The best order of 6 unequal line charges in a linear harmonic trap

6 classical particles move on the x axis: 2 of kind A (charge q = 1, trap energy x²), 2 of kind B (charge q = 3, trap energy 0.5x²) and 2 of kind C (charge q = 3, trap energy 2x²). A pair at distance r adds −qq′ ln r. Find the order in the ground state, and enclose its energy E₀.

Bounds, including the cost of other orders, are rounded outwards (lower ones down, upper ones up), and the closest rival's energy down and its slack up. Percentages come from the printed bounds.

Clusters first. Write each trap energy as kx²/2. The k total 14, so Lagrange's identity bounds the trap energy below by Σ_pairs kk′r²/28, and each pair can be minimized alone.
pair | number | energy | best r | minimum
AA | 1 | (1/7)r² − ln r | 1.871 | −0.1264
AB | 4 | (1/14)r² − 3 ln r | 4.583 | −3.0668
AC | 4 | (2/7)r² − 3 ln r | 2.291 | −0.9873
BB | 1 | (1/28)r² − 9 ln r | 11.225 | −17.2633
BC | 4 | (1/7)r² − 9 ln r | 5.612 | −11.0249
CC | 1 | (4/7)r² − 9 ln r | 2.806 | −4.7866
So E₀ ≥ −82.50. The sum of a triple's three such pair energies has the minimum (certified as below) AAB −6.057 (×2), AAC −1.552 (×2), BAB −23.246 (×2), BAC −14.945 (×8), CAC −5.976 (×2), BCB −39.313 (×2), BCC −25.832 (×2). Each pair lies in 4 triples, and dividing the total by 4 gives E₀ ≥ −80.88. The 15 clusters of 4, divided by 6, give −79.00. The 6 clusters of 5, divided by 4, give −77.46.

In a fixed order each pair energy is convex in x′ − x, so it lies above its tangent at trial positions, a constant force qq′/r. The particles then decouple. With G the net force on one from the others, minimizing kx²/2 − Gx gives E ≥ E_trial − Σ (kx − G)²/(2k) for that whole order. Take BCAACB at −5.5, −1.5, −0.3, 0.3, 1.5, 5.5. For each later particle, a row gives the distance, the pair energy and the force on that particle.
B₁ | 4, −12.4766, 2.25 | 5.2, −4.946, 0.577 | 5.8, −5.2736, 0.517 | 7, −17.5132, 1.286 | 11, −21.5811, 0.818
C₂ | 1.2, −0.547, 2.5 | 1.8, −1.7634, 1.667 | 3, −9.8875, 3 | 7, −17.5132, 1.286
A₃ | 0.6, 0.5108, 1.667 | 1.8, −1.7634, 1.667 | 5.8, −5.2736, 0.517
A₄ | 1.2, −0.547, 2.5 | 5.2, −4.946, 0.577
C₅ | 4, −12.4766, 2.25
particle | G | kx | slack
B₁ | −5.448 | −5.5 | 0.0014
C₂ | −6.203 | −6 | 0.0052
A₃ | −0.774 | −0.6 | 0.0076
A₄ | 0.774 | 0.6 | 0.0076
C₅ | 6.203 | 6 | 0.0052
B₆ | 5.448 | 5.5 | 0.0014
The rows' pair energies sum to −61.7905 − 29.7111 − 6.5262 − 5.493 − 12.4766, and the trap adds 39.4300. The minimum for BCAACB is therefore in [−76.596, −76.567].

trial for BCAACB | lower | upper | gap/(Σ_pairs qq′)
equal spacing 2.2 from −5.5, matched to the equilibrium | −98 | −50 | 61%
equilibrium rounded to 0.1 | −76.596 | −76.567 | 0.037%
equilibrium rounded to 0.01 | −76.57618 | −76.57596 | 0.00028%
equilibrium rounded to 0.001 | −76.5760354 | −76.5760306 | 6.1×10⁻⁶%
Here Σ_pairs qq′ = 79. Measured from the final upper bound, the cluster bounds leave 7.5%, 5.4%, 3.1% and 1.1%.

The closest rival, BACACB, taken at −5.4, −1.9, −0.8, 0.3, 1.5, 5.5, has the unbalanced forces −0.07, 0.188, −0.185, 0.031, 0.35, −0.013, so it can't go below its energy less its slack, −75.479 − 0.032 = −75.511. Certifying all 48 orders (up to reflection) at their equilibria, in interval arithmetic, took 0.06 s. The table has the lowest 14 and the highest two.
rank | order | spacings | E, at least
1 | BCAACB | 3.96, 1.20, 0.64, 1.20, 3.96 | −76.5760326
2 | BACACB | 3.56, 1.06, 1.12, 1.23, 3.96 | −75.50
3 | BAACCB | 3.55, 0.68, 1.03, 1.70, 3.96 | −75.00
4 | BACCAB | 3.57, 1.06, 1.64, 1.06, 3.57 | −74.35
5 | BBAACC | 3.05, 2.22, 0.67, 1.09, 1.73 | −65.01
6 | BBCAAC | 3.03, 2.72, 1.08, 0.63, 1.30 | −64.84
7 | BBACAC | 3.04, 2.25, 1.10, 1.04, 1.32 | −64.67
8 | ACACBB | 1.00, 1.17, 1.11, 2.73, 3.03 | −62.85
9 | ACCABB | 0.99, 1.62, 1.11, 2.26, 3.04 | −62.61
10 | ABCACB | 0.61, 2.25, 1.12, 1.23, 3.99 | −61.85
11 | AACCBB | 0.67, 0.94, 1.63, 2.74, 3.02 | −61.54
12 | ABACCB | 0.61, 1.80, 1.08, 1.70, 3.99 | −61.52
13 | ABCCAB | 0.60, 2.25, 1.65, 1.05, 3.61 | −60.61
14 | BCAABC | 3.99, 1.20, 0.64, 1.31, 1.39 | −58.51
47 | ACBBAC | 0.89, 1.35, 1.71, 0.82, 1.21 | −30.95
48 | ACBBCA | 0.89, 1.35, 1.73, 1.35, 0.89 | −28.60
The first equilibrium's energy is at most −76.5760325. So −76.5760326 ≤ E₀ ≤ −76.5760325, and the ground state is BCAACB. Any inequivalent order costs at least 1.0 more, about 1.3% of Σ_pairs qq′.